A spin glass with unequal bonds on the Shastry–Sutherland lattice, repeating every 16 sites

The infinite Shastry–Sutherland lattice has sites (1,−2), (−2,−1), (2,1), (−1,2), repeated with periods (6,0) and (0,6), with metric R² = x² + y². Spins σ = ±1 have H = −Σ J σσ′, with bonds on the pairs at R² = 8 and those at 10. The couplings have periods (12,0) and (0,12). A cell's sites are a (1,−2), b (7,−2), c (−2,−1), d (4,−1), e (2,1), f (8,1), g (−1,2), h (5,2), i (1,4), j (7,4), k (−2,5), l (4,5), m (2,7), n (8,7), o (−1,8), p (5,8). Two letters name a bond, which may cross into the next cell. Unless listed, J = 1.

Sample 1: J = −1 on am, bc; J = 2 on ac, ao, fh, fj, ik, ko, lp, mp; J = −3 on cg, ei, lm; J = 3 on bn, co, de, eg, hj, np.
Sample 2: J = −1 on am, cf, cg, dp, ei; J = −2 on de; J = 2 on ac, ao, bc, dh, ik, im; J = −3 on ae, bf, bn, mp; J = 3 on ad, co, eg, gi, hj, hl, jl, np.
Sample 3: J = −1 on fh; J = −2 on hj, jl; J = 2 on bf, eg, eh, lp, mo, mp; J = −3 on gi; J = 3 on ac, ae, ao, bd, co, de, ei, hl, ik, jk, jn, no.
Sample 4: J = −1 on ae, am, bn, co, dp, eg, ei, fg, gi, hj, ik, mo, np; J = −2 on bc, dh, jl, lm, no; J = 2 on bf, fj, hl, ko; J = −3 on ad, cg, jk; J = 3 on ao, de, fh, im, mp.

Bound each sample's ground-state energy per cell, E₀, over all configurations of the infinite lattice.

Per cell, E = −S + 2W, where S is the sum of the strengths |J|, and W is that sum over the broken (positive) terms. A loop with a negative product of J is frustrated: it must break a bond. If such loops are weighted so that those through each term add to at most its strength, their total weight is at most W. Those tried here repeat no letter, and loops must close in the infinite lattice.

Sample 1 has S = 66. Its shortest candidates have 3 terms (amo, bcf, cfg, egi, ilm, lmp), and the best weights give W ≥ 6. Breaking am, cf, gi, il, lp in every cell would pay for these, but gives acge no break. Allowing up to 4, 5, 6 terms (12, 26, 62 candidates) gives 9, 9, 10.
The certificate puts weight 1 on cfg, egi, lmp, acge, bcon, ehli, egki, amiko, jlmpn, adplmo. So E₀ ≥ −66 + 2·10 = −46.
Setting σ = +1 only on a, c, i, k, m, o, and reversing all spins with each step of (12,0), breaks ad, ae, am, bc, fg, gi, gk, il, mp, so W = 10 and E₀ = −46. The shortest loops proved 60% of W. A ground state can break terms with spare strength only at zero density, and here these are ac, bd, bf, bn, bp, cg, co, de, dh, fh, fj, hj, jk, kn, ko, np.

Sample 2 has S = 71. Its shortest candidates have 3 terms (amo, bdp, bnp, deh, egi, lmp), and the best weights give W ≥ 5. Breaking am, bp, eh, ei, lm in every cell would pay for these, but gives bcon no break. Allowing up to 4, 5 terms (14, 26 candidates) gives 7, 9.
The certificate puts weight 1 on amo, bnp, deh, egi, bcon, bdhf, ilpm, bcokn, jlmpn. So E₀ ≥ −71 + 2·9 = −53.
Setting σ = +1 only on a, b, c, d, n, p, and reversing all spins with each step of (0,12), breaks am, bp, dh, ei, jn, kn, lp, no, so W = 9 and E₀ = −53. The shortest loops proved 56% of W. Strength is spare on ac, ad, ae, ao, bf, cf, cg, co, de, dp, eg, fg, fj, gi, gk, hj, hl, ik, im, jk, jl, mp, np.

Sample 3 has S = 74. Its shortest candidates have 3 terms (egi, gik), and the best weights give W ≥ 3. Breaking eg, gk in every cell would pay for these, but gives bdhf no break. Allowing up to 4, 5, 6, 7 terms (4, 16, 48, 124 candidates) gives 5, 7, 7, 8.
The certificate puts weight 2 on egi; 1 on gik, bdehf, bdhjf, hjnpl, bcokjlp, bdpmljn. So E₀ ≥ −74 + 2·8 = −58.
Setting σ = +1 on the whole cell breaks fh, gi, hj, jl, so W = 8 and E₀ = −58. The shortest loops proved 38% of W. Strength is spare on ac, ad, ae, am, ao, cf, cg, co, de, eh, ei, fg, hl, ik, il, im, jk, jn, kn, mo, mp, no.

Sample 4 has S = 65. Its shortest candidates have 3 terms (aco, bcf, bdp, deh, egi, fhj, ilm, jkn, kno, lmp), and the best weights give W ≥ 9. Breaking ac, bd, cf, eg, eh, hj, il, kn, lp in every cell would pay for these, but gives adpm no break. Allowing up to 4, 5, 6 terms (20, 34, 74 candidates) gives 11, 23/2, 12.
The certificate puts weight 3/2 on fhlj; 1 on bcf, deh, kno, lmp; 1/2 on aco, bdp, fhj, ilm, adpm, bcgf, bdhf, egki, acbno, fgkjh, jlmpn, aeigco, degilh. So E₀ ≥ −65 + 2·12 = −41.
Setting σ = −1 only on b, c, d, e, i, m, p, and reversing all spins with each step of (12,0), breaks ac, bf, dp, eh, ei, hj, il, jl, kn, lp, so W = 12 and E₀ = −41. The shortest loops proved 75% of W. Strength is spare on ad, ae, am, ao, bn, bp, cg, de, ik, im, jk, jn, ko, mo, mp, no, np.

All this took 0.3 s, with the cell's loops already listed.